Bose–Bose mixture on the diamond lattice at filling 1/2 + 1/2

Each site of the infinite diamond lattice holds any number of bosons a and b, with n = n_a + n_b. A site has 4 neighbours.
H = −Σ_⟨ij⟩ K_ij + Σ u_i, with K_ij = a_i†a_j + b_i†b_j + h.c. and u = 20n_a(n_a − 1) + 40n_b(n_b − 1) + 10n_a n_b.
Bound e, the lowest energy per site at mean density ⟨n_a⟩ = 1/2 and ⟨n_b⟩ = 1/2.

Bounds and percentage ranges are rounded outwards (lower ends down, upper ends up). Gaps and other percentages come from the printed numbers.

Anderson's bound writes H as a sum of overlapping cluster Hamiltonians h, each at least its lowest level. Single bonds need no chemical potential here. Each h conserves N = Σ n, so small N can be diagonalized (levels at or near the minimum are rounded down, to certified floors). For the tail of large N, h is bounded by a sum of one-site floors, since ±K_ij ≤ n_i + n_j, and minimizing over the composition gives u ≥ (31/2)n² − 20n_a − 40n_b. Of the coefficients of n_a and n_b, the lower is used for n.
A bond has h = −K₁₂ + ¼(u₁ + u₂). On |a, b⟩, |ab, 0⟩ (symmetrized) it is [0, −2; −2, 5/2]. For N = 0…5 the lowest levels, with their (N_a, N_b), are 0, −1 (1, 0), −1.1085 (1, 1), 1.096 (2, 1), 4.417 (2, 2), 15.164 (3, 2). For whole n the floor is 3.875n² − 11n ≥ 9n − 25.125 on each end, so h ≥ 9N − 50.25, which is at least 3.75 from N = 6 on. So e ≥ 2 × (−1.1085) ≥ −2.217.

For the star of bonds around a site, let h be 0.54u − 2.16n_a − 2.26n_b at the centre, plus the mean of 0.46u − 1.03n_a − 1.15n_b − 2K over its 4 neighbours. For N = 0…8 the lowest levels, with their (N_a, N_b), are 0, −2.678 (0, 1), −3.546 (1, 1), −3.984 (2, 1), −4.276 (2, 2), −4.2786 (2, 3), −3.773 (3, 3), −2.973 (3, 4), −2.023 (4, 4), and none is below −0.577 from there to N = 16. For whole n the floor is 8.37n² − 25.86n ≥ 8n − 34.24 on the centre and 1.7825n² − 5.3875n ≥ 8n − 25.03 on each of 4 tips, so h ≥ 8N − 134.36, which is at least 1.64 from N = 17 on. The stars add up to H with u replaced by u − 3.19n_a − 3.41n_b, so e ≥ 3.3 − 4.2786 ≥ −0.979.

Trial states bound e from above. The best Gutzwiller product of one-site states that was found has probabilities P(0), P(1), … ≈ 0.106, 0.788, 0.106, <0.001, … with |⟨a⟩| = 0.45 and |⟨b⟩| = 0.43. From its unrounded amplitudes, on-site energy 1.167 and hopping −1.557 give e ≤ −0.390. Products of clusters of 2 sites, holding 1/4 of the bonds, give −0.439. Those of 3 sites, holding 1/3 of the bonds, give −0.456.

In the table, a cluster's bonds first have equal weights within a class, each with its share of its ends. Then each u, n_a, n_b and bond gets its own weight. The chemical potential is optimized for every entry. Sectors up to the listed N are certified one by one, on symmetric states, which hold the lowest level by Perron–Frobenius. An asterisk means that the tail's floor is reached, so a higher N could do better. Gaps from the reweighted bounds to −0.456 are relative to T = 1.59, the size of the hopping energy in the cluster product.
clusters | sites | N ≤ | states in the largest sector | e ≥ (equal) | e ≥ (reweighted) | gap | seconds
bonds | 2 | 18 | 50 | −2.217 | −2.217 | 111% | 0.7
pairs of adjacent bonds | 3 | 10 | 225 | −1.429 | −1.382 | 58% | 1
stars | 5 | 15 | 8579 | −0.992* | −0.979* | 33% | 16

For the stars, leaving the weights of n or of u unoptimized gives −0.992 or −0.992. With all weights free, also making equivalent sites agree on every P(n) up to n = 4 gives −0.953. Thus −0.953 ≤ e ≤ −0.456, and the Gutzwiller bound is too high by 4.1% to 36% of T.

With the hopping scaled by s, using reweighted pairs of adjacent bonds:
s | e ≥ | Gutzwiller e ≤
1/4 | −0.091 | 0.000
1/2 | −0.368 | 0.000
3/4 | −0.814 | −0.075
5/4 | −2.032 | −0.828
3/2 | −2.736 | −1.337
2 | −4.249 | −2.491
As e is concave in s, the true hopping energy at s = 1 is at least (−4.249 + 0.456)/1 = −3.793 and at most (−0.456 + 0.091)/0.75 < −0.486.